Beyond T2 with three-electron density matrices: arsine (AsH₃), (8e, 7o)

The model geometry is C3v, with these bond lengths in Å: each As–H 1.52. Angle: H1–As–H2 92°. H is the Coulomb Hamiltonian of 8 electrons in the 7 natural orbitals of a ¹A′ CASSCF/cc-pVDZ solution, with 14 inner orbitals (10 a′, 4 a″) kept full. This finite model is defined by its integrals in double precision, and its lower bounds say nothing about the continuum.

Orbitals (Cs labels; main atomic weights):
1 (a′): on As; As 4s 79%, H 1s 15%
2 (a′): σ(As–H); As 4p 68%, H 1s 31%
3 (a′): σ(As–H1); As 4p 46%, H1 1s 36%
4 (a″): σ(As–H2, As–H3); H2/H3 1s 53%, As 4p 46%
5 (a′): σ*(As–H1); As 4p 53%, H1 1s 30%
6 (a″): σ*(As–H2, As–H3); As 4p 53%, H2/H3 1s 46%
7 (a′): σ*(As–H); H 1s 49%, As 4p 26%

The determinant Φ with occupations |2222000⟩ lies at −2235.8975 hartree. E is H's lowest singlet eigenvalue, in millihartree (mEh) from there, and −E will be called the correlation energy. How much of the gap that the two-electron conditions leave do the four three-electron conditions close, and which of them matter?

Energy bounds are rounded outwards (lower ones down, upper ones up). The gaps and percentages that follow come from the printed numbers.

⟨H⟩ is linear in the one- and two-electron density matrices (the moments), so its minimum under conditions that every state obeys is a lower bound, here certified in interval arithmetic. The minimizing moments are called the optimum. With annihilators a, occupations n = a†a and their total N, ⟨B†B⟩ ≥ 0 for any linear combination B of monomials aa (D), a†a† (Q) or a†a (G). For aaa (T1) or a†aa (T2), the three-electron terms cancel in ⟨B†B + BB†⟩ ≥ 0. The moments are spin-invariant, and obey the sum rules ⟨X(N − 8)⟩ = ⟨XS_z⟩ = 0 for X = 1 or a†a.

Full CI (260 ¹A′ functions) gives a state Ψ with the leading weights |2222000⟩ 0.955, |2202200⟩ 0.0061, |2220020⟩ 0.0061, |2112101⟩ 0.0044, |2121011⟩ 0.0044, |2211110⟩ 0.0031. Ψ proves E ≤ −52.7279 and is numerically exact, so a lower bound's gap to that is its own slack. With two-electron moments alone:
conditions | E ≥ | gap | gap over −E | seconds
DQG | −58.43 | 5.7021 | 11% | 0.3
DQG+T1 | −54.567 | 1.8391 | 3.5% | 0.6
DQG+T1+T2 | −52.7676 | 0.0397 | 0.075% | 3.5

T1 and T2 each ask only that a sum of two squares be positive. With three-electron moments as further unknowns, each square can be held positive alone: ⟨B†B⟩ ≥ 0 for B of type aaa (D3) and a†a†a† (Q3), which add up to T1, and a†aa (E3) and a†a†a (F3), which add up to T2. The sum rules, now also with X = a†a†aa, tie the 56 electron triples to the 28 pairs. The unknowns grow from 365 to 3,903, and the new conditions are matrices of these sizes, by spatial symmetry.
operators | a′ | a″
D3, Q3, spin 1/2 | 60 | 52
D3, Q3, spin 3/2 | 15 | 20
E3, F3, spin 1/2 | 185 | 158
E3, F3, spin 3/2 | 75 | 72

Each line below adds some of them to DQG+T1+T2. An eigenvalue is the least value of a condition's mean square over B with coefficients of norm 1, and the last column has those below −10⁻⁵ of the conditions left out, at the optimum found. That optimum is uncertified. Its three-electron moments do not enter ⟨H⟩ and need not be unique, so one violated inequality can sometimes be mended at no cost, even where the whole condition cannot.
added | E ≥ | gap over −E | share of the DQG+T1+T2 gap closed | seconds | eigenvalues
D3 and Q3 | −52.7664 | 0.073% | 3.0% | 56 | E3 −0.00042, F3 −0.00043
E3 | −52.7539 | 0.049% | 35% | 59 | Q3 −0.00039, F3 −0.00058
F3 | −52.7428 | 0.028% | 62% | 64 | D3 −0.00005, E3 −0.00011
E3 and F3 | −52.7310 | 0.0059% | 92% | 69 | –
all four | −52.7308 | 0.0055% | 93% | 69 | –

With D3 and Q3, the optimum violates F3, for example on orbitals 1 [on As] and 3 [σ(As–H1)]. For B = a†₁↑a†₃↑a₁↓, B†B = (1−n₁↑)n₁↓(1−n₃↑) = n₁↓ − n₁↑n₁↓ − n₁↓n₃↑ + n₁↑n₁↓n₃↑ has the mean 0.000012 in Ψ, but −0.000013 in that optimum. T2 lets this pass, because the optimum's ⟨BB†⟩ is about 0.00090, which makes up for it. Imposing this inequality alone gains next to nothing.

With E3, the optimum violates F3, for example on orbitals 1 [on As], 2 [σ(As–H)], 3 [σ(As–H1)] and 4 [σ(As–H2, As–H3)]. Take B₁ = a†₂↑a†₃↑a₄↓ and B₂ = a†₁↑a†₄↑a₃↓.
rounded mean of | Ψ | optimum
B₁†B₁ = (1−n₂↑)(1−n₃↑)n₄↓ = n₄↓ − n₂↑n₄↓ − n₃↑n₄↓ + n₂↑n₃↑n₄↓ | 0.00011 | 0.00008
B₂†B₂ = (1−n₁↑)n₃↓(1−n₄↑) | 0.00003 | 0.00005
B₁†B₂ = a†₄↓a₃↑a₂↑a†₁↑a†₄↑a₃↓ = a†₁↑a†₄↑a†₄↓a₃↓a₃↑a₂↑ | 0.00001 | −0.00018
In the last column the cross term's size exceeds the Cauchy–Schwarz limit √(0.00008×0.00005) = 0.00006. For B = B₁ + B₂, ⟨B†B⟩ = 0.00008 + 0.00005 − 2×0.00018 = −0.00023, against 0.00016 in Ψ. T2 lets this pass, because the optimum's ⟨BB†⟩ is about 0.022, which makes up for it. Imposing this 2×2 block alone gains next to nothing.

The optima can be compared with Ψ. In this selection, n with no arrow counts both spins, and S is an orbital's spin.
rounded mean of | Ψ | all four | DQG+T1+T2 | DQG
n₁ | 1.994 | 1.994 | 1.994 | 1.990
n₂ | 1.977 | 1.977 | 1.977 | 1.975
n₃, n₄ | 1.969 | 1.969 | 1.969 | 1.966
n₅, n₆ | 0.034 | 0.034 | 0.034 | 0.040
n₇ | 0.024 | 0.024 | 0.024 | 0.024
a†₅↑a†₅↓a₃↓a₃↑ | −0.078 | −0.078 | −0.078 | −0.086
a†₅↑a†₅↓a₂↓a₂↑ | −0.038 | −0.038 | −0.038 | −0.032
a†₇↑a†₇↓a₃↓a₃↑ | −0.036 | −0.036 | −0.036 | −0.051
S₅·S₇ | −0.005 | −0.005 | −0.005 | −0.004
S₂·S₃ | −0.005 | −0.005 | −0.005 | −0.004

So −52.7308 ≤ E ≤ −52.7279. The three-electron conditions divide the gap by about 0.0397/0.0029 = 14, for 20 times the run time.